Two-electron density-matrix bounds for singlet BP, (8e, 8o)

The bond length is set to 1.66 Å. H is the Coulomb Hamiltonian of 8 electrons in the 8 natural orbitals of a ¹A₁ CASSCF/def2-TZVP solution, with 6 inner orbitals (4 a₁, 1 b₁, 1 b₂) kept full. This finite model is defined by its integrals in double precision, and its lower bounds say nothing about the continuum.

Orbitals (C2v labels; main atomic weights):
1 (a₁): σ; P 3s 60%, B 2s 19%
2 (b₁), 3 (b₂): π; P 3p 61%, B 2p 39%
4 (a₁): σ; P 3p 42%, B 2s 38%
5 (a₁): σ; B 2p 44%, P 3p 28%
6 (b₁), 7 (b₂): π*; B 2p 58%, P 3p 39%
8 (a₁): σ*; B 2p 25%, P 3p 23%, P 3s 13%, non-valence 28%

The determinant Φ with occupations |22220000⟩ lies at −365.2222 hartree. E is H's lowest singlet eigenvalue, in millihartree (mEh) from there, and −E will be called the correlation energy. How closely does each positivity condition bound E, and what does it forbid?

Energy bounds are rounded outwards (lower ones down, upper ones up). The gaps and percentages that follow come from the printed numbers, and are rounded down where marked ≥.

⟨H⟩ is linear in the one- and two-electron density matrices (the moments), so its minimum under conditions that every state obeys is a lower bound, here certified in interval arithmetic. The minimizing moments are called the optimum. With annihilators a, occupations n = a†a and their total N, ⟨B†B⟩ ≥ 0 for any linear combination B of monomials aa (D), a†a† (Q) or a†a (G). For aaa (T1) or a†aa (T2), the three-electron terms cancel in ⟨B†B + BB†⟩ ≥ 0. The moments are spin-invariant, and obey the sum rules ⟨X(N − 8)⟩ = ⟨XS_z⟩ = 0 for X = 1 or a†a. So the 8 electrons form 10 singlet and 18 triplet pairs, as do the 8 holes. The 352 distinct moments fill blocks of these sizes.
operators | A₁ | A₂ | B₁ | B₂
D, Q, spin 0 | 16 | 4 | 8 | 8
D, Q, spin 1 | 8 | 4 | 8 | 8
G, spin 0 | 24 | 8 | 16 | 16
G, spin 1 | 24 | 8 | 16 | 16
T1, spin 1/2 | 52 | 32 | 42 | 42
T1, spin 3/2 | 12 | 16 | 14 | 14
T2, spin 1/2 | 160 | 96 | 128 | 128
T2, spin 3/2 | 64 | 48 | 56 | 56

H couples Φ by V = 114 mEh to a function with occupations |22202000⟩ that lies Δ = 418 above it, so those two alone reach about Δ/2 − √(V² + Δ²/4) = −29. Full CI (492 ¹A₁ functions) gives a state Ψ with the leading weights |22220000⟩ 0.824, |22202000⟩ 0.039, |21211100⟩ 0.024, |22111010⟩ 0.024, |21120110⟩ 0.017, |20220200⟩ 0.015 and occupations 1.984, 1.903, 1.903, 1.829, 0.161, 0.102, 0.102, 0.017. Another singlet lies only about 43 mEh higher, so an optimum may resemble a mixture of states more than Ψ. Ψ proves E ≤ −144.18 and is numerically exact, so a lower bound's gap to that is its own slack. Among cheaper upper bounds, CISD (51 functions) gives −123, CISDT (159 functions) gives −129.0 and CISDTQ (333 functions) gives −142.23.

In the ladder, Pauli caps each spin orbital at one electron. An eigenvalue is the least value of a condition's mean square over B with coefficients of norm 1, and the last column has those below −10⁻⁵ of the next two conditions, at each optimum.
conditions | E ≥ | gap | gap over −E | seconds | eigenvalues
D | −3592 | 3447.82 | 2391% | 0.05 | Q −2.9, G −12
D+Pauli | −2453 | 2308.82 | 1601% | 0.06 | Q −1.0, G −5.0
DQ | −1349 | 1204.82 | 836% | 0.07 | G −3.0, T1 −0.50
DG | −198.1 | 53.92 | 37% | 0.1 | Q −0.19, T1 −0.19
DQG | −179.1 | 34.92 | 24% | 0.1 | T1 −0.032, T2 −0.037
DQG+T1 | −161.15 | 16.97 | 12% | 0.2 | T2 −0.011
DQG+T2 | −146.51 | 2.33 | 1.6% | 1.6 | –
DQG+T1+T2 | −146.51 | 2.33 | 1.6% | 1.9 | –

D alone lets orbital 1 [σ] hold 3.48 electrons, and Pauli closes 33% of the D gap.

The D+Pauli optimum violates Q, for example on orbitals 1, 4 [σ]. Take B₁ = a†₁↑a†₁↓ and B₂ = a†₄↑a†₄↓.
rounded mean of | Ψ | D+Pauli
B₁†B₁ = (1−n₁↑)(1−n₁↓) = 1 − n₁↑ − n₁↓ + n₁↑n₁↓ | 0.002 | 0.586
B₂†B₂ = (1−n₄↑)(1−n₄↓) = 1 − n₄↑ − n₄↓ + n₄↑n₄↓ | 0.055 | 0.391
B₁†B₂ = a₁↓a₁↑a†₄↑a†₄↓ = a†₄↑a†₄↓a₁↓a₁↑ | 0.006 | −1.429
In the last column the cross term's size exceeds the Cauchy–Schwarz limit √(0.586×0.391) = 0.479. For B = B₁ + B₂, ⟨B†B⟩ = 0.586 + 0.391 − 2×1.429 = −1.881, against 0.069 in Ψ. In all, Q closes 48% of the D+Pauli gap. Imposing this 2×2 block alone gives E ≥ −2395, or 5.3% of the gain from Q. All of Q on these 2 orbitals gives E ≥ −2362, or 8.2% of that gain.

The DQ optimum violates G, for example on orbitals 2 [π] and 6 [π*]. Take B₁ = a†₆↑a₂↓ and B₂ = a†₂↑a₆↓.
rounded mean of | Ψ | DQ
B₁†B₁ = n₂↓(1−n₆↑) = n₂↓ − n₂↓n₆↑ | 0.928 | −0.281
B₂†B₂ = (1−n₂↑)n₆↓ = n₆↓ − n₂↑n₆↓ | 0.027 | −0.281
B₁†B₂ = a†₂↓a₆↑a†₂↑a₆↓ = −a†₂↑a†₂↓a₆↓a₆↑ | 0.134 | 1.219
The last column's −0.281 for B₁ is already impossible, and the cross term makes it worse. For B = B₁ − B₂, ⟨B†B⟩ = −0.281 − 0.281 − 2×1.219 = −3.000, against 0.687 in Ψ. In all, G closes 97% of the DQ gap. Imposing this 2×2 block alone gives E ≥ −1259, or 7.7% of the gain from G. All of G on these 2 orbitals gives E ≥ −1204, or 12% of that gain.

The DG optimum violates Q, for example on orbitals 2, 3 [π]. Take B₁ = a†₃↑a†₃↓ and B₂ = a†₂↑a†₂↓.
rounded mean of | Ψ | DG
B₁†B₁ = (1−n₃↑)(1−n₃↓) = 1 − n₃↑ − n₃↓ + n₃↑n₃↓ | 0.023 | 0.001
B₂†B₂ = (1−n₂↑)(1−n₂↓) = 1 − n₂↑ − n₂↓ + n₂↑n₂↓ | 0.023 | 0.001
B₁†B₂ = a₃↓a₃↑a†₂↑a†₂↓ = a†₂↑a†₂↓a₃↓a₃↑ | 0.005 | −0.112
In the last column the cross term's size exceeds the Cauchy–Schwarz limit √(0.001×0.001) = 0.001. For B = B₁ + B₂, ⟨B†B⟩ = 0.001 + 0.001 − 2×0.112 = −0.222, against 0.056 in Ψ. In all, Q closes 35% of the DG gap. Imposing this 2×2 block alone gives E ≥ −195.3, or 15% of the gain from Q. All of Q on these 2 orbitals gives E ≥ −194.3, or 20% of that gain.

The DQG optimum violates T1, for example on orbitals 2 [π] and 6 [π*]. For B = a₆↑a₂↓a₂↑ (braces are anticommutators), {B†, B} = n₂↑n₂↓n₆↑ + (1−n₂↑)(1−n₂↓)(1−n₆↑) = 1 − n₂↑ − n₂↓ − n₆↑ + n₂↑n₂↓ + n₂↑n₆↑ + n₂↓n₆↑ has the mean 0.007 in Ψ, but −0.011 in that optimum. In all, T1 closes 51% of the DQG gap. Imposing this inequality alone gains next to nothing. All of T1 on these 2 orbitals gains next to nothing.

The DQG optimum violates T2, for example on orbitals 3 [π] and 6, 7 [π*]. For B = a†₆↑a₇↑a₃↑, {B†, B} = n₃↑(1−n₆↑)n₇↑ + (1−n₃↑)n₆↑(1−n₇↑) = n₆↑ − n₃↑n₆↑ + n₃↑n₇↑ − n₆↑n₇↑ has the mean 0.013 in Ψ, but −0.010 in that optimum. In all, T2 closes 93% of the DQG gap. Imposing this inequality alone gives E ≥ −178.9, or 0.6% of the gain from T2. All of T2 on these 3 orbitals gives E ≥ −178.4, or 2.1% of that gain.

The DQG+T1 optimum violates T2, for example on orbitals 2 [π], 4, 5 [σ] and 6, 7 [π*]. Take B₁ = a†₅↓a₆↑a₄↑, B₂ = a†₇↓a₇↑a₂↑ and B₃ = a†₆↓a₆↑a₂↑, with {B₁†, B₂} = 0.
rounded mean of | Ψ | DQG+T1
{B₁†, B₁} = n₄↑(1−n₅↓)n₆↑ + (1−n₄↑)n₅↓(1−n₆↑) = n₅↓ − n₄↑n₅↓ + n₄↑n₆↑ − n₅↓n₆↑ | 0.0749 | 0.0843
{B₂†, B₂} = n₂↑n₇↑(1−n₇↓) + (1−n₂↑)(1−n₇↑)n₇↓ | 0.0286 | 0.0320
{B₃†, B₃} = n₂↑n₆↑(1−n₆↓) + (1−n₂↑)(1−n₆↑)n₆↓ | 0.0133 | 0.0119
{B₁†, B₃} = −[n₆↑ + (1−n₆↑)]a†₄↑a†₆↓a₅↓a₂↑ = −a†₄↑a†₆↓a₅↓a₂↑ | −0.0234 | −0.0313
{B₂†, B₃} = [n₂↑ + (1−n₂↑)]a†₆↓a†₇↑a₇↓a₆↑ = a†₆↓a†₇↑a₇↓a₆↑ | −0.0066 | −0.0097
For B = B₁ + B₂ + 3B₃, the last column gives ⟨B†B + BB†⟩ = 0.0843 + 0.0320 + 9×0.0119 − 6×0.0313 − 6×0.0097 = −0.0226, against 0.0432 in Ψ. In all, T2 closes 86% of the DQG+T1 gap. Imposing this 3×3 block alone gives E ≥ −161.07, or 0.5% of the gain from T2. All of T2 on these 5 orbitals gives E ≥ −160.86, or 2.0% of that gain.

The optima's moments, here and above, are uncertified. In this selection, n with no arrow counts both spins, and S is an orbital's spin.
rounded mean of | Ψ | DQG+T1+T2 | DQG+T1 | DQG | DQ
n₁ | 1.984 | 1.982 | 1.978 | 1.969 | 1.000
n₂, n₃ | 1.903 | 1.894 | 1.826 | 1.798 | 1.000
n₄ | 1.829 | 1.823 | 1.805 | 1.806 | 1.000
n₅ | 0.161 | 0.172 | 0.304 | 0.355 | 1.000
n₆, n₇ | 0.102 | 0.107 | 0.117 | 0.118 | 1.000
n₈ | 0.017 | 0.019 | 0.026 | 0.037 | 1.000
a†₅↑a†₅↓a₄↓a₄↑ | −0.195 | −0.196 | −0.188 | −0.174 | 0.526
a†₆↑a†₆↓a₂↓a₂↑ | −0.134 | −0.137 | −0.142 | −0.132 | −1.219
a†₆↑a†₆↓a₄↓a₄↑ | −0.060 | −0.060 | −0.079 | −0.108 | −0.599
S₂·S₆ | −0.019 | −0.017 | −0.019 | −0.020 | 1.079
S₅·S₆ | −0.018 | −0.019 | −0.023 | −0.027 | 0.000

So −146.51 ≤ E ≤ −144.18. CISD provably holds at least 123/179.1 ≥ 68.6% of the correlation energy by DQG, and 123/146.51 ≥ 83.9% by DQG+T1+T2.